Moment hierarchy for the transverse-field Ising ferromagnet on the pendant-spin dice lattice, J = (−1, −1, −1), h = 1.5

Spins 1/2 with Pauli matrices X, Y, Z sit on the infinite dice lattice with one extra site hanging from every site. Its 2D cell has six sites (A, B1, B2, C1, C2, D), and B1(1,0) is B1 shifted by (1,0) cells. Each cell's nine bonds form three symmetry classes:
class 1, J₁ = −1: A–B1, A–B1(1,0), A–B1(0,1), A–B2, A–B2(−1,0), A–B2(0,−1) (making a connected net)
class 2, J₂ = −1: B1–C2, B2–C1 (to the pendant sites, making dimers)
class 3, J₃ = −1: A–D (to the pendant sites, making dimers)
H = Σ J ZᵢZⱼ − h Σ Xᵢ counts each bond once, with h = 1.5. Bound the ground-state energy per site, e.

Bounds and proved ranges are rounded outwards (lower ends down, upper ends up), and a tiny safety margin can shift even round values. Gaps and percentages come from the printed numbers.

Let z₁, z₂, z₃ be the means of ⟨ZZ⟩ over each class and x(A), x(B), x(C), x(D) those of ⟨X⟩ over each letter's sites. Then e = −z₁ − (1/3)z₂ − (1/6)z₃ − 0.25 x(A) − 0.5 x(B) − 0.5 x(C) − 0.25 x(D). Squares give a first bound. Products are symmetrized, so that anticommuting strings cancel, and a string outside H is bounded by ±1.
Call A site 0 and B1, B2, B1(1,0), B1(0,1), B2(−1,0), B2(0,−1), D sites 1 to 7, with T₁ = Z₀Z₁+Z₀Z₂+Z₀Z₃+Z₀Z₄+Z₀Z₅+Z₀Z₆, T₂ = Z₀Z₇ and T₃ = X₀. For V = −1.67 + 0.22 T₁ + T₃,
  0 ≤ V² = 2.7889 − 0.7348 T₁ − 3.34 T₃ + 0.0484 T₁² + 0.44 T₁T₃ + T₃².
On average T₁ = 6z₁, T₃ = x(A), T₁² ≤ 36, T₁T₃ = 0 and T₃² = 1, so −4.4088 z₁ − 3.34 x(A) ≥ −5.5313.
Call B1 site 0 and A, A(−1,0), A(0,−1), C2 sites 1 to 4, with T₁ = Z₀Z₁+Z₀Z₂+Z₀Z₃, T₂ = Z₀Z₄ and T₃ = X₀. For V = −1.67 + 0.44 T₁ + T₃,
  0 ≤ V² = 2.7889 − 1.4696 T₁ − 3.34 T₃ + 0.1936 T₁² + 0.88 T₁T₃ + T₃².
On average T₁ = 3z₁, T₃ = x(B), T₁² ≤ 9, T₁T₃ = 0 and T₃² = 1, so −4.4088 z₁ − 3.34 x(B) ≥ −5.5313.
Call C1 site 0 and B2 site 1, with T₁ = Z₀Z₁ and T₂ = X₀. For V = −1.2 + 0.67 T₁ + T₂,
  0 ≤ V² = 1.44 − 1.608 T₁ − 2.4 T₂ + 0.4489 T₁² + 1.34 T₁T₂ + T₂².
On average T₁ = z₂, T₂ = x(C), T₁² = 1, T₁T₂ = 0 and T₂² = 1, so −1.608 z₂ − 2.4 x(C) ≥ −2.8889.
Call D site 0 and A site 1, with T₁ = Z₀Z₁ and T₂ = X₀. For V = −1.2 + 0.67 T₁ + T₂,
  0 ≤ V² = 1.44 − 1.608 T₁ − 2.4 T₂ + 0.4489 T₁² + 1.34 T₁T₂ + T₂².
On average T₁ = z₃, T₂ = x(D), T₁² = 1, T₁T₂ = 0 and T₂² = 1, so −1.608 z₃ − 2.4 x(D) ≥ −2.8889.
Multiplying by 0.07485, 0.1497, 0.2073 and 0.1036 and adding gives e ≥ −2.14022 + R, with the remainder R = −0.01001 z₁ + 0.000006 z₂ − 0.00008 z₃ − 0.000001 x(A) − 0.000002 x(B) − 0.00248 x(C) − 0.00136 x(D) (rounded away from zero). Since z₁ ≤ 1, z₂ ≥ −1, z₃ ≤ 1, x(A) ≤ 1, x(B) ≤ 1, x(C) ≤ 1 and x(D) ≤ 1, R ≥ −0.01394. So e ≥ −2.1542.

Any state bounds e from above. These repeat a unit along the given cell vectors, perhaps with commuting or disjoint gates on top, so that interval arithmetic can evaluate them on the infinite lattice.
optimized unit | repeated by | e ≤
six unentangled spins | (1,0) (0,1) | −2.0334
six spins with 9 commuting gates exp(−iθSᶻSᶻ), one a bond, in local axes | (1,0) (0,1) | −2.0391
one 16-site and one 2-site cluster | (1,1) (1,−2) | −2.0388
one 16-site and one 8-site cluster joined by three 4-site gates | (2,0) (0,2) | −2.0391

The matrix ⟨P†Q⟩ over any list of operators is positive semidefinite in every state. A ground state averaged over symmetries keeps its energy, so entries can be equated under translations and 12 point operations, and many vanish or coincide by spin symmetries and time reversal. Optimizing over the remaining entries, or moments, is a semidefinite program, whose dual certificate is verified in interval arithmetic. Lists are centred on A, B1, C1 and D, with 1 included, and reach is the sum of an operator's sites' distances from the centre, in bonds. For example, with A, B1, D, B2 as sites 0 to 3, the matrix's real part includes
P \ Q | Z₀ | Z₁ | Z₂ | Z₃ | iY₀
Z₀ | 1 | z₁ | z₃ | z₁ | x(A)
Z₁ | z₁ | 1 | ⟨Z₁Z₂⟩ | ⟨Z₁Z₃⟩ | 0
Z₂ | z₃ | ⟨Z₁Z₂⟩ | 1 | ⟨Z₁Z₂⟩ | 0
Z₃ | z₁ | ⟨Z₁Z₃⟩ | ⟨Z₁Z₂⟩ | 1 | 0
iY₀ | x(A) | 0 | 0 | 0 | 1

rung | operators added (how many at each centre) | moments | e ≥ | relative gap to −2.0391 | seconds
1 | X, Y, Z to reach 1 (24+15+6+6); H's own bond strings to reach 1 (7+4+1+1) | 39 | −2.0736 | 1.7% | <0.1
2 | other Pauli strings on bonds to reach 1 (56+32+8+8) | 65 | −2.0506 | 0.56% | <0.1
3 | products of spins two steps apart to reach 2 (297+189+27+54) | 1256 | −2.0407 | 0.078% | 2
4 | X, Y, Z to reach 2 (60+60+15+24); H's own bond strings to reach 7 (103+97+55+55); other Pauli strings on bonds to reach 3 (200+176+32+56) | 4369 | −2.0399 | 0.039% | 34

Starting from rung 3's −2.0407, each group of operators is either dropped or extended by one shell, and the extensions' gains were used to choose rung 4:
operators | e ≥ if dropped | next reach (how many) | moments | e ≥ if extended
X, Y, Z | −2.0409 | 2 (60+60+15+24) | 1405 | −2.0406
H's own bond strings | −2.0407 | 3 (25+22+4+7) | 1482 | −2.0405
other Pauli strings on bonds | −2.0416 | 3 (200+176+32+56) | 2714 | −2.0400
products of spins two steps apart | −2.0506 | not run | – | –
Dropping products of spins two steps apart costs most, 0.0099 or 619% of that rung's gap. Of the extensions that were run, that of other Pauli strings on bonds gains most, 0.0007 or 44% of that rung's gap. Adding other Pauli strings on bonds gained 0.023 at first, but only 0.0009 of that is lost by dropping them now.

Rung 4 raises the −2.1542 worked out above to −2.0399, with a separate certificate that isn't printed. So −2.0399 ≤ e ≤ −2.0391. Quantum Monte Carlo on 864 sites at temperature 1/10 gives an uncertified −2.0392 ± 0.0004. Minimizing and maximizing a mean under rung 3 and e ≤ −2.0391 bounds it too.
symmetry-averaged mean | rung 4, uncertified | best trial state | proved range
z₁ | 0.873 | 0.876 | 0.842 to 0.898
z₂ | 0.491 | 0.492 | 0.432 to 0.549
z₃ | 0.528 | 0.529 | not run
x(A) | 0.259 | 0.253 | not run
x(B) | 0.421 | 0.418 | not run
x(C) | 0.858 | 0.857 | not run
x(D) | 0.842 | 0.841 | 0.783 to 0.893
ZZ on A–C1 (2 steps) | 0.491 | not run | 0.427 to 0.551
ZZ on A–A(1,0) (2 steps) | 0.931 | not run | 0.895 to 0.956
ZZ on A–B1(1,1) (3 steps) | 0.872 | not run | 0.838 to 0.899
ZZ on A–D(1,0) (3 steps) | 0.520 | not run | not run
ZZ on A–C1(1,−1) (4 steps) | 0.490 | not run | not run

At other values of h, rung 3 and a state with commuting gates, its repeating unit and angles chosen afresh for each row, give these bounds, beside some of the rung's uncertified means:
h | e ≥ | e ≤ | relative gap | x(A) | x(B) | x(C) | x(D) | ZZ on A–C1
0 | −1.5001 | −1.4999 | 0.013% | 0.00 | 0.00 | 0.00 | 0.00 | 1.00
0.5 | −1.5730 | −1.5729 | 0.0064% | 0.07 | 0.13 | 0.45 | 0.45 | 0.89
1 | −1.7663 | −1.7659 | 0.023% | 0.16 | 0.28 | 0.72 | 0.71 | 0.68
2 | −2.3727 | −2.3679 | 0.20% | 0.39 | 0.57 | 0.92 | 0.91 | 0.34
2.5 | −2.7519 | −2.7409 | 0.40% | 0.55 | 0.70 | 0.96 | 0.95 | 0.23
3.5 | −3.6299 | −3.6050 | 0.69% | 0.85 | 0.91 | 0.99 | 0.98 | 0.07